Two protons and seven neutrons in the 0f7/2 shell with pairing and a hexadecapole force: bounds on the lowest T = 5/2 level

Two protons and seven neutrons occupy one j = 7/2 orbit, a finite basis of 16 states, as in the simplest model of ⁴⁹Ti on a ⁴⁰Ca core. In MeV,
H = −3 n₀ − 0.37 n₁ + 0.33 n₂ + 0.44 n₃ − 0.11 n₄ − 0.45 n₅ + 0.33 n₆ − 0.07 n₇,
where n_J counts the pairs of angular momentum J = 0, …, 7 (isospin 1 for even J, 0 for odd). The pair energies are those of a hexadecapole–hexadecapole attraction, rounded, with a further 2 MeV of attraction for J = 0. Bound E, the lowest of the 21 levels with isospin T = 5/2 and any total spin I.

After allowing for any numerical error, bounds are rounded outwards (lower ones down, upper ones up), and the certificate's collected terms down. Gaps and percentages come from the printed numbers.

⟨H⟩ depends only on the mean n_J ≥ 0, so minimizing it under any conditions that every state obeys bounds E from below. There are 9·8/2 = 36 pairs, so E ≥ 36·(−3) = −108. Written as a sum over pairs, T² fixes Y = n₀ + n₂ + n₄ + n₆ at T(T + 1)/2 + 3·9·7/8 = 28. These sum rules give −87.60, at n₀ = 28 and n₅ = 8.

The square of the rank-k multipole operator (k = 1, …, 7) can't be negative. Recoupled into pairs, it is G_k = 9 + 2 Σ R_k(J) n_J ≥ 0, with R_k(J) = −8(−1)^J{7/2 7/2 J; 7/2 7/2 k} (a 6j symbol). The isovector one (k ≥ 1) is G′_k = 27 + 2 (Σ_(J even) − 3 Σ_(J odd)) R_k(J) n_J ≥ 0. The seven holes form pairs too. In a channel of w = 2J + 1 (singlet) or 3(2J + 1) (triplet) states, reordering the operators counts h_J = n_J + w(1 − 2·9/16) ≥ 0 of them, so n₀ ≥ 3/8, n₁ ≥ 3/8, n₂ ≥ 15/8, n₃ ≥ 7/8, n₄ ≥ 27/8, n₅ ≥ 11/8, n₆ ≥ 39/8 and n₇ ≥ 15/8. The SO(5) quasi-spin Casimir gives n₀ = [(9 − v)(13 − v)/4 + t(t + 1) − 35/4]/8 at seniority v and reduced isospin t. State counting allows (v, t) = (1, 1/2), (3, 3/2) and (3, 1/2), with n₀ = 2, 5/4 and 7/8, so 7/8 ≤ n₀ ≤ 2.

Of these 24 inequalities the minimum violates 15. Each step imposes the violated one that raises the bound most. Only the closest runners-up are named, and bounds come from the unrounded minima.
1. Imposing n₀ ≤ 2 gives E ≥ −12.46, at n₀ = 2, n₄ = 26 and n₅ = 8. In its place, G₇ (which was −47) would give −33.23, G₃ (which was −47) would give −40.72 and G′₇ (which was −30) would give −41.29.
2. G₁ = 9 − (126 n₀ + 118 n₁ + 102 n₂ + 78 n₃ + 46 n₄ + 6 n₅ − 42 n₆ − 98 n₇)/63 is −14.7 there. Imposing G₁ ≥ 0 gives E ≥ −8.94, at n₀ = 2, n₄ ≈ 24.90, n₆ = 97/88 and n₇ = 8. In its place, G₅ (which was −12) would give −9.66, n₆ ≥ 39/8 would give −10.32 and G₆ (which was −2.4) would give −10.78.
3. G₅ = 9 − (6006 n₀ + 286 n₁ − 3146 n₂ + 78 n₃ + 2678 n₄ − 2178 n₅ + 742 n₆ − 98 n₇)/3003 is −17.2 there. Imposing G₅ ≥ 0 gives E ≥ −6.11, at n₀ = 2, n₂ ≈ 2.37, n₄ = 890/77, n₅ = 8 and n₆ ≈ 12.07. In its place, n₂ ≥ 15/8 would give −7.59.
4. Imposing n₃ ≥ 7/8 gives E ≥ −4.96, at n₀ = 2, n₂ ≈ 2.46, n₃ = 7/8, n₄ ≈ 10.71, n₅ = 57/8 and n₆ ≈ 12.84. In its place, G₂ (which was −8.9) would give −5.19.
5. G₂ = 9 + (210 n₀ + 170 n₁ + 98 n₂ + 10 n₃ − 70 n₄ − 110 n₅ − 70 n₆ + 98 n₇)/105 is −7.78 there. Imposing G₂ ≥ 0 gives E ≥ −4.16, at n₀ = 2, n₂ ≈ 4.08, n₃ = 7/8, n₄ ≈ 11.15, n₅ ≈ 4.51, n₆ ≈ 10.77 and n₇ ≈ 2.62. In its place, n₇ ≥ 15/8 would give −4.38.
6. Imposing n₁ ≥ 3/8 gives E ≥ −4.02, at n₀ = 2, n₁ = 3/8, n₂ = 209/54, n₃ = 7/8, n₄ ≈ 10.61, n₅ ≈ 4.47, n₆ ≈ 11.52 and n₇ ≈ 2.28.
Now all 24 hold. For a certificate, subtract the conditions with rounded multipliers, collect terms, and give all 36 pairs the lowest coefficient:
H ≥ H − 2.641 (2 − n₀) − 0.2059 G₁ − 0.2364 G₅ − 1.185 h₃ − 0.1029 G₂ − 0.3656 h₁ − 0.8138 (Y − 28)
≥ 13.7715 − 0.4940 n₀ − 0.4941 n₁ − 0.4942 n₂ − 0.4938 n₃ − 0.4941 n₄ − 0.4941 n₅ − 0.4941 n₆ − 0.4941 n₇
≥ 13.7715 − 36·0.4942 ≥ −4.02.
Leaving out one group at a time, the linear program falls to −7.25 without the odd-rank G_k, to −5.39 without seniority, to −5.11 without the hole pairs and to −4.14 without the even-rank G_k, and can spare the G′_k.

Trial states in this sector bound E from above. The one of seniority 1, with n_J ≈ 2.00, 0.67, 4.81, 1.56, 8.67, 2.44, 12.52, 3.33, gives E ≤ −2.12. The best T = 5/2 vector in 22 determinants (10 ms), with n_J ≈ 1.97, 0.71, 4.80, 1.40, 8.80, 2.57, 12.43, 3.32, gives E ≤ −2.22. The best vector's excess of 1.80 MeV over −4.02 comes from the certificate's terms (multiplier times value in the unrounded state), led by 1.185·0.527 for h₃ (35%), 0.1029·4.95 for G₂ (28%), 0.2364·1.04 for G₅ (14%), 0.2059·1.00 for G₁ (11%) and 0.3656·0.336 for h₁ (7%).

For O of the form a†a†a† (T1) or a†a†a (T2), the three-body terms of O†O + OO† ≥ 0 cancel, which leaves 37 matrix conditions on the n_J, of size ≤ 8. Step 6 violates twelve, above all T2 at rank 11/2 and isospin 1/2. That one implies −36 n₀ + 68 n₁ + 109 n₂ + 25 n₃ − 53 n₄ − 5 n₅ − 7 n₆ + 51 n₇ ≥ 0, where step 6 has −152, and this cut alone gives −3.63. With all 37, a minimum (uncertified) has n_J ≈ 2.00, 0.83, 4.54, 0.88, 9.60, 3.40, 11.86, 2.89.
conditions | E ≥ | gap | time
sum rules | −87.60 | 2611% | <1 ms
linear program | −4.02 | 55% | 2 ms
+ T1 | −3.62 | 43% | 20 ms
+ T2 | −3.30 | 33% | 50 ms
Gaps to the upper bound are shares of the 3.27 MeV of binding below 1.05, the mean energy of all T = 5/2 states. So −3.30 ≤ E ≤ −2.22 MeV, with the lower bound from the T2 row, whose own certificate isn't printed.

With two protons, other numbers of neutrons and the least isospin that each allows, the two lower bounds and the upper one are:
neutrons | levels | linear program | + T1, T2 | E ≤
5 | 111 | −7.82 | −6.56 | −5.28
6 | 64 | −8.19 | −5.98 | −5.87
7 | 21 | −4.02 | −3.30 | −2.22
8 | 4 | −1.57 | −1.57 | −1.56
The second difference E(6) + E(8) − 2E(7) is therefore between −3.11 and −0.83 MeV. So E(7) lies above the mean of its neighbours.